Effective mass along ∇z from the ground state's density, in a hexagonal lattice with space group P6₃/mmc

In the infinite continuum, H = −∇² + (∇²√ρ)/√ρ has ground state √ρ, where

ρ = 1 + 0.1 C₁ + 0.15 C₂
C₁ = cos x + cos y + cos(x − y)
C₂ = [sin x − sin y − sin(x − y)] sin z

The coordinates are the phases of the reciprocal basis vectors, in which ∇² = ∂x² + ∂x∂y + ∂y² + 0.5∂z². For small k along ∇z the lowest band is φ|k|². Bound φ = m/m*, which is also a mean-field condensate's superfluid fraction at this density.

Bounds are rounded outwards (lower ones down, upper ones up). Percentages come from the printed numbers.

For periodic u, the state √ρ exp(iκ(z + u)) has energy κ²J, where J = ⟨ρ|∇(z + u)|²⟩ is a mean over the cell. The best u is exact to order κ², so φ = min J/0.5. Subdividing the cell proves 0.46 ≤ ρ ≤ 1.31, so φ ≥ 0.46. By Cauchy–Schwarz, any conserved current also gives a lower bound. A uniform one gives φ ≥ 1/⟨1/ρ⟩ ≥ 0.96, and straight streamlines (Leggett) the mean of each line's harmonic mean, φ ≥ 0.98. At fixed z, ρ averages to 1, so no u(z) improves on φ ≤ 1.

Any u has a residual r = ∇·ρ∇(z + u), and correcting it would lower J by exactly ⟨r (−∇·ρ∇)⁻¹ r⟩. Replacing ρ there by its extremes puts the minimum between J − R/0.46 and J − R/1.31, where R = ⟨r (−∇²)⁻¹ r⟩. These six waves are needed, with −∇²f = tf:

wave | t | mean square
f₁ = [sin x − sin y − sin(x − y)] cos z | 1.5 | 3/4
f₂ = sin 2z | 2 | 1/2
f₃ = [cos x + cos y + cos(x − y)] sin 2z | 3 | 3/4
f₄ = [sin 2x − sin 2y − sin(2x − 2y)] cos z | 4.5 | 3/4
f₅ = [cos(2x − y) + cos(x − 2y) + cos(x + y)] sin 2z | 5 | 3/4
f₆ = [cos 2x + cos 2y + cos(2x − 2y)] sin 2z | 6 | 3/4

∇z·∇C₁ = 0 and ∇z·∇C₂ = 0.5 f₁. So u = 0 has r = 0.075 f₁ and R = 0.075²×(3/4)/1.5 ≈ 0.002813, giving 0.9877 ≤ φ ≤ 0.9958. Next vary u in f₁.

−∇·(C₁∇f₁) = −f₁ + (5/4) f₄
−∇·(C₂∇f₁) = (3/4) f₂ − (3/4) f₃ + (5/4) f₅ − (3/4) f₆

With coefficient c₁, J = 0.5 − 0.1125 c₁ + 1.05 c₁². Near its minimum, u = 0.054 f₁ has J ≈ 0.496987 and
r = −0.0006 f₁ − 0.006075 f₂ + 0.006075 f₃ − 0.00675 f₄ − 0.010125 f₅ + 0.006075 f₆.
Then R ≈ 4.62×10⁻⁵ (its largest parts being 33% from f₅, 20% from f₃ and 20% from f₂), so 0.99377 ≤ φ ≤ 0.99391. The best u has the symmetry of ∇z·∇ρ, and all such waves up to a cutoff give:

symmetrized waves in u | J/0.5 ≤ | φ ≥ | φ ≤ | width/(1 − φ) | time
1 with t ≤ 1.5 | 0.99398 | 0.99377 | 0.99391 | 2.3% | 1 ms
3 with t ≤ 3 | 0.993935 | 0.993804 | 0.993889 | 1.4% | 5 ms
7 with t ≤ 6 | 0.9938653 | 0.9938612 | 0.9938639 | 0.044% | 0.8 ms
16 with t ≤ 11.5 | 0.99386304 | 0.99386287 | 0.99386299 | 0.0020% | 0.8 ms

So 1.00617490 ≤ m*/m ≤ 1.00617503. Second order in ρ − 1 gives 1 − 0.002813/0.5, which is provably too high, by about 8.3% of 1 − φ. Along ∇x, φ lies in [0.98629, 0.98630], so that direction is heavier.

Changing the modulation gives:

ρ | second order | certified φ
1 + 0.05 C₁ + 0.075 C₂ | 0.99859 | [0.99853, 0.99854]
1 − 0.05 C₁ − 0.075 C₂ | 0.99859 | [0.99863, 0.99864]
1 + 0.15 C₂ | 0.99438 | [0.99430, 0.99431]
1 + 0.1 C₁ | 1 | 1